Completing the square for Be₂H₃¹⁰⁺ as a piece of the body-centred cubic lattice

Nuclei 1–5, of charges 1, 4, 1, 4, 1, are fixed at (0,0,1), (1,1,0), (2,2,1), (3,3,2) and (4,2,3), in units of 0.6/√3. An electron in ℝ³, at distances r₁, …, r₅ from them, has H = −½Δ − 1/r₁ − 4/r₂ − 1/r₃ − 4/r₄ − 1/r₅ in atomic units. We bound its ground energy E from below by an inequality that holds point by point.

Bounds are rounded outwards (lower ones down, upper ones up). Gaps, and the percentages of them closed, come from the printed numbers.

For any real vector field F, ‖∇ψ + Fψ‖² ≥ 0 shows that E is at least the infimum of W = V + ½div F − ½|F|², V being H's potential. With unit vectors uᵢ pointing away from the nuclei, div uᵢ = 2/rᵢ. So F = u₁ + 4u₂ + u₃ + 4u₄ + u₅ cancels V exactly, but reaches |F| = 11 far away and proves only E ≥ −60.5.

The point group C₂ makes the sites within {1,5} and {2,4} equivalent. The distances are
site | to 1 | to 2 | to 3 | to 4 | to 5
1 | 0 | 0.6 | 0.980 | 1.51 | 1.70
2 | 0.6 | 0 | 0.6 | 1.2 | 1.51
3 | 0.980 | 0.6 | 0 | 0.6 | 0.980

Keep those cusps but let F = Σ fᵢuᵢ weaken with tᵢ = rᵢ/(rᵢ + 0.8). Then V + ½div F = Σ [(fᵢ − Zᵢ)/rᵢ + ½uᵢ·∇fᵢ], Zᵢ being the charges. Tuning the coefficients, and then searching among round ones nearby, gives
f₁ = 1 − 2t₁ − 2t₁² + 2t₁t₂ + 0.5t₁t₃ + t₁t₅,
f₂ = 4 + 3.5t₂² + 3t₂t₁ − 1.5t₂t₃ + 3.5t₂t₄ + 2.5t₂t₅,
f₃ = 1 − 9.5t₃ − 10t₃² − 3t₃(t₁+t₅) − 0.5t₃(t₂+t₄),
and the others by symmetry. Far away every t is 1, so Σ fᵢ = 2×0.5 + 2×15 + (−25.5) = 5.5 and W = −15.125. At some nearer points, in floating point, with W from the two rounded columns before it:
point | all tᵢ | all fᵢ | V + ½div F | ½F² | W
centroid | 0.53 0.44 0.20 0.44 0.53 | 0.18 6.51 −1.97 6.51 0.18 | −14.274 | 1.919 | −16.193
midway 1–2 | 0.27 0.27 0.49 0.62 0.66 | 0.70 5.33 −7.55 7.18 −0.04 | −8.174 | 5.844 | −14.018
midway 2–3 | 0.49 0.27 0.27 0.53 0.61 | 0.18 5.47 −3.34 6.88 0.07 | −12.445 | 1.987 | −14.432
midway 1–3 | 0.38 0.30 0.38 0.57 0.62 | 0.49 5.56 −5.35 6.98 0.05 | −10.810 | 5.433 | −16.243
midway 1–4 | 0.49 0.42 0.27 0.49 0.56 | 0.30 6.35 −3.31 6.74 0.14 | −12.985 | 3.055 | −16.040
At a nucleus W stays finite, but can depend on the direction of approach: −13.55 ± 2.81 at 1, −16.61 ± 0.10 at 2 and −16.51 ± 0.10 at 3. The lowest value that a search finds is −16.97, at the distances 1.4, 1.2, 0.65, 0.33, 0.67 from the nuclei. Points prove nothing between them, so interval arithmetic covers space, up to symmetry, with about 700000 boxes, and proves W ≥ −16.98 in all of them and beyond. Hence E ≥ −16.98.

W is concave in the coefficients, so tuning them is a convex problem. The proved floors below come from unrounded coefficients, tuned with a penalty on their size and a margin far away to spare boxes; the last column is the optimum without those, on sample points and uncertified. If ten million boxes give no proof, the penalty is raised, and the table counts only the last try. Gaps are measured from the top of −16.03 ≤ E ≤ −15.87, which 11 Sturmian shells give in 1.3 s.
terms in fᵢ | coefficients | E ≥ | gap/(−E) | boxes | time | optimum
tᵢ | 3 | −21.1 | 33% | 10000 | 0.2 s | −21.0
up to tᵢ² | 6 | −17.9 | 13% | 300000 | 0.8 s | −17.8
up to tᵢ⁴ | 12 | −17.1 | 7.8% | 100000 | 0.8 s | −17.1
up to tᵢ², tᵢtⱼ | 16 | −16.54 | 4.2% | 7000000 | 37 s | −16.39
up to tᵢ³, tᵢtⱼ | 19 | −16.51 | 4.0% | 2000000 | 12 s | −16.35
up to tᵢ⁴, tᵢtⱼ, tᵢ²tⱼ, tᵢtⱼ² | 42 | −16.34 | 3.0% | 3000000 | 19 s | −16.04

From the optimum −17.8, two more powers of tᵢ close 36% of the gap, and the products tᵢtⱼ instead close 73%. Leaving out one product and its symmetric partners lowers the optimum −16.39 to −16.62 for t₂t₃ (0.6 apart) and −16.58 for t₂t₄ (1.2 apart), but widens the fourth row's optimal gap by under a fifth for t₁t₂ (0.6 apart), t₁t₃ (0.980 apart), t₁t₄ (1.51 apart) or t₁t₅ (1.70 apart).